A donor off centre in a square quantum well

An electron between hard walls at z = 0 and 1 has H = ½p² − 1/r, with r measured from z = 0.125 on the axis, in effective atomic units. In the continuum, enclose E, the third level with L_z = 0, measured from ½π².

Bounds are rounded outwards (lower ones down, upper ones up), with the costs Δ rounded down, and θ and the lowest K up. Percentages come from the printed bounds, and the one after “at most” is rounded up.

With ρ the distance in the plane, 1/r ≤ 1/ρ gives the two-dimensional level n = 5/2, E ≥ −2/25.

Subband n is sin(nπz). The next six subbands, 2, 3, 4, 5, 6 and 7, cost 3, 8, 15, 24, 35 and 48 times ½π² more than the lowest, or at least Δ = 14.8, 39.4, 74, 118, 172 and 236. Hydrogen's ground state gives ⟨1/r⟩ ≤ √(2⟨K⟩) for the whole kinetic energy K. The ratio of that bound to K's excess over the threshold falls as K grows. So in the higher subbands it is greatest at their lowest K, about 19.8, where it's √39.6/14.8 ≤ θ = 0.43. So 0.57Δ is left after the attraction. Let V(ρ) be the elements of 1/r from the lowest subband, with V₁ the diagonal one. Keeping that subband alone, the planar well of depth V₁ bounds E from above. Completing a square with each higher subband's remaining cost gives the deeper well W = V₁ + ΣV²/(0.57Δ), which bounds it from below. The table shows three of the V. Its W sums five, unrounded, and charges the rest of the variance to the sixth Δ.
ρ | 1/ρ | V₁ | V to 2 | V to 3 | V to 4 | variance of 1/r | W | 0.99/ρ + 0.0014
0.04 | 25.0 | 3.92 | 2.7 | 1.9 | 1.3 | 15 | 5.02 | 24.8
0.08 | 12.5 | 3.42 | 1.9 | 1.1 | 0.58 | 5.4 | 3.93 | 12.4
0.2 | 5.00 | 2.60 | 0.94 | 0.25 | 0.060 | 0.95 | 2.71 | 4.95
0.4 | 2.50 | 1.84 | 0.36 | 0.0099 | −0.0025 | 0.13 | 1.86 | 2.48
0.7 | 1.43 | 1.25 | 0.12 | −0.015 | 0.0012 | 0.015 | 1.25 | 1.42
2 | 0.500 | 0.490 | 0.0078 | −0.0020 | 5.0e-4 | 6.6e-5 | 0.490 | 0.496
3 | 0.333 | 0.330 | 0.0024 | −6.5e-4 | 1.8e-4 | 6.3e-6 | 0.330 | 0.331
7 | 0.143 | 0.143 | 2.0e-4 | −5.5e-5 | 1.5e-5 | 4.2e-8 | 0.143 | 0.143
10 | 0.100 | 0.0999 | 6.7e-5 | −1.9e-5 | 5.3e-6 | 4.9e-9 | 0.0999 | 0.100
30 | 0.0333 | 0.0333 | 2.5e-6 | −7.0e-7 | 2.0e-7 | 6.8e-12 | 0.0333 | 0.0344
The last column is proved to exceed W, so E ≥ −0.0014 − 0.99²/(2·2.5²) ≥ −0.0799. The mean squared separation along z is 1·(43/192 − 0.5/π²) ≈ 0.173298, so far out V₁ ≈ 1/ρ − 0.0866/ρ³.

Fine staircases put V₁'s level between −0.064965 and −0.064875, so E ≤ −0.064875. All the V² add up to the variance of 1/r in the lowest subband, so W's sum can stop after a few terms, with the remainder charged to the next Δ:
terms | next Δ | lower | gap/binding | seconds
0 | 14.8 | −0.065667 | 1.2% | 0.7
1 | 39.4 | −0.065516 | 0.99% | 0.6
2 | 74 | −0.065494 | 0.95% | 0.6
3 | 118 | −0.065488 | 0.94% | 0.6
5 | 236 | −0.065484 | 0.94% | 0.7
So one subband misses at most 0.94% of the binding energy, which is taken at the upper bound. The staircases' own error is 15% of the last gap.

The one-subband state has ⟨ρ⟩ ≈ 11.7 and ⟨V₁⟩ ≈ 0.122, and ⟨V²⟩/Δ is 0.0038/14.8 ≈ 2.6e-4 for 2, 8.6e-4/39.4 ≈ 2.2e-5 for 3, 3.6e-4/74 ≈ 4.9e-6 for 4, 1.3e-4/118 ≈ 1.1e-6 for 5 and 3.5e-5/172 ≈ 2.0e-7 for 6 (uncertified).

Scaling the whole geometry, with each E measured from its own subband:
width | θ | lower | upper | gap/binding
0.3 | 0.13 | −0.0726249 | −0.0725315 | 0.13%
0.6 | 0.26 | −0.068799 | −0.068560 | 0.35%
0.8 | 0.35 | −0.066959 | −0.066565 | 0.59%
1 | 0.43 | −0.065484 | −0.064875 | 0.94%
1.2 | 0.52 | −0.064340 | −0.063402 | 1.5%